Sturmian bounds for H₆⁵⁺ as a piece of the square lattice

Nuclei 1–6, each of charge 1, are fixed in the xy plane at (0,0), (1,0), (1,1), (2,1), (3,1) and (3,2), in units of 1.2. An electron in ℝ³, at distances r₁, …, r₆ from them, has H = −½Δ − 1/r₁ − … − 1/r₆ in atomic units. We enclose its ground energy E.

Bounds are rounded outwards (lower ones down, upper ones up), and the ratios Mv/v up for E's lower bound and down for its upper one. Gaps and percentages of −E come from the printed bounds.

The point group is Cs, and no two sites are equivalent. The table gives the distances Rᵢⱼ, the potential of the other charges Zⱼ, and ⟨H⟩ (rounded up) in each nucleus's own 1s orbital. Distances, overlaps and matrices are shown rounded, but used unrounded.
site | to 1 | to 2 | to 3 | to 4 | to 5 | to 6 | Σ Zⱼ/Rᵢⱼ | 1s energy
1 | 0 | 1.2 | 1.70 | 2.68 | 3.79 | 4.33 | 2.29 | −2.56
2 | 1.2 | 0 | 1.2 | 1.70 | 2.68 | 3.39 | 2.92 | −3.02
3 | 1.70 | 1.2 | 0 | 1.2 | 2.4 | 2.68 | 3.05 | −3.14
4 | 2.68 | 1.70 | 1.2 | 0 | 1.2 | 1.70 | 3.22 | −3.27
5 | 3.79 | 2.68 | 2.4 | 1.2 | 0 | 1.2 | 2.72 | −2.86
6 | 4.33 | 3.39 | 2.68 | 1.70 | 1.2 | 0 | 2.32 | −2.59
Site 4 gives E ≤ −3.27, and merging all 6 units of charge gives E ≥ −18.

In the inner product of −½Δ + k²/2, k/rᵢ = Σₙ Pᵢₙ/n, where Pᵢₙ projects on the n² Sturmians of shell n about site i (hydrogen orbitals, all with exponent k). So H ≥ −k²/2 exactly when K = Σ ZᵢPᵢₙ/n is at most k (Birman–Schwinger). Past shell N, replacing 1/n by 1/(N+1) raises K and gives a lower bound on E, while replacing it by 0 gives an upper bound. As Σₙ Pᵢₙ = 1, either leaves a finite matrix.

For N = 1, K ≤ 3 + ½Σ ZᵢPᵢ₁, and that sum's nonzero eigenvalues are those of Mᵢⱼ = S(Rᵢⱼ)Zⱼ, with the overlap S(R) = (1+kR)e^(−kR). For a positive v, the top one lies between the least and greatest (Mv)ᵢ/vᵢ (Collatz–Wielandt). At k = 3.6, S(1.2) = 0.071, S(1.70) = 0.016, S(2.4) = 0.0017, S(2.68) = 0.00068 and the rest are under 0.0005. Here are M and a v:
M | 1 | 2 | 3 | 4 | 5 | 6 | v | Mv/v
1 | 1 | 0.071 | 0.016 | 0.001 | <0.001 | <0.001 | 1 | 1.088
2 | 0.071 | 1 | 0.071 | 0.016 | 0.001 | <0.001 | 1 | 1.159
3 | 0.016 | 0.071 | 1 | 0.071 | 0.002 | 0.001 | 1 | 1.160
4 | 0.001 | 0.016 | 0.071 | 1 | 0.071 | 0.016 | 1 | 1.174
5 | <0.001 | 0.001 | 0.002 | 0.071 | 1 | 0.071 | 1 | 1.144
6 | <0.001 | <0.001 | 0.001 | 0.016 | 0.071 | 1 | 1 | 1.088
So K ≤ 3 + 1.174/2 ≤ 3.6, and E ≥ −6.48.
For the upper bound, K ≥ Σ ZᵢPᵢ₁. At k = 1.85, S(1.2) = 0.350, S(1.70) = 0.179, S(2.4) = 0.064, S(2.68) = 0.042, S(3.39) = 0.014, S(3.79) = 0.0072 and S(4.33) = 0.0030. Here are M and a v:
M | 1 | 2 | 3 | 4 | 5 | 6 | v | Mv/v
1 | 1 | 0.350 | 0.179 | 0.042 | 0.007 | 0.003 | 9 | 1.864
2 | 0.350 | 1 | 0.350 | 0.179 | 0.042 | 0.014 | 13 | 1.869
3 | 0.179 | 0.350 | 1 | 0.350 | 0.064 | 0.042 | 14 | 1.888
4 | 0.042 | 0.179 | 0.350 | 1 | 0.350 | 0.179 | 15 | 1.858
5 | 0.007 | 0.042 | 0.064 | 0.350 | 1 | 0.350 | 11 | 1.867
6 | 0.003 | 0.014 | 0.042 | 0.179 | 0.350 | 1 | 8 | 1.915
So K reaches 1.858 ≥ 1.85, and E ≤ −1.71125.

More shells, with k tuned, give these bounds in interval arithmetic. Only functions invariant under Cs are needed, as the ground state is positive.
N | functions | tail 6/(N+1) | lower | upper | gap/(−E) | time
1 | 6 | 3 | −6.39 | −1.73 | 126% | 60 ms
2 | 24 | 2 | −4.37 | −2.53 | 50% | 50 ms
3 | 60 | 3/2 | −3.91 | −3.11 | 22% | 70 ms
4 | 120 | 6/5 | −3.78 | −3.44 | 9.2% | 80 ms
6 | 336 | 6/7 | −3.721 | −3.659 | 1.7% | 0.2 s
8 | 720 | 2/3 | −3.712 | −3.691 | 0.57% | 1.2 s
11 | 1716 | 1/2 | −3.7074 | −3.7000 | 0.20% | 7.4 s
From N = 6 to 11 the gap falls like N^−3.5. The upper bound passes site 4's −3.27 by N = 4. An uncertified Ritz calculation in 294 Gaussians gives −3.7047.

A cut only misprices the weight beyond it. Here, uncertified, are the N = 11 trial state's weights ⟨Pᵢₙ⟩ in percent, the Gaussians' ⟨1/rᵢ⟩ = −∂E/∂Zᵢ, and the same derivative of the N = 2 lower bound.
site | n=1 | 2 | 3 | 4 | 5 | 6 | n>6 | ⟨1/rᵢ⟩ | at N=2
1 | 3.8 | 12.9 | 25.2 | 25.4 | 15.9 | 8.2 | 8.6 | 0.528 | 0.936
2 | 20.4 | 30.4 | 27.0 | 13.6 | 4.8 | 1.8 | 2.0 | 0.856 | 1.24
3 | 32.9 | 37.3 | 19.4 | 6.7 | 2.0 | 0.7 | 1.0 | 1.04 | 1.34
4 | 40.4 | 33.0 | 19.1 | 4.8 | 1.5 | 0.4 | 0.8 | 1.12 | 1.33
5 | 9.9 | 20.2 | 26.4 | 22.3 | 12.3 | 4.6 | 4.3 | 0.658 | 1.01
6 | 3.2 | 10.7 | 22.0 | 25.6 | 19.2 | 10.2 | 9.1 | 0.499 | 0.875
So ⟨−½Δ⟩ ≈ −3.705 + 0.528 + 0.856 + 1.04 + 1.12 + 0.658 + 0.499 ≈ 1.0. Cutting only some sites from 8 shells to 2 drops the lower bound from −3.712 to −3.890 for {6} (4.8% of −E), −3.875 for {1} (4.4%), −3.829 for {5} (3.2%), −3.770 for {2} (1.6%), −3.739 for {3} (0.73%) and −3.731 for {4} (0.51%).

Multiplying every length by t, at N = 8, with the nuclear repulsion U ≥ 8.258/t:
t | E | gap/(−E) | E + U at least
0.25 | [−9.0023, −8.9940] | 0.092% | 24.0
0.5 | [−5.986, −5.974] | 0.20% | 10.5
0.75 | [−4.556, −4.540] | 0.35% | 6.45
1 | [−3.712, −3.691] | 0.57% | 4.54
1.25 | [−3.151, −3.124] | 0.86% | 3.45
1.5 | [−2.750, −2.715] | 1.3% | 2.75
2 | [−2.217, −2.162] | 2.5% | 1.91
E rises with t (Lieb–Simon), so each row's lower bound holds out to the next, starting from −18 at t = 0. That keeps E + U above hydrogen's −0.5 for all t ≤ 2.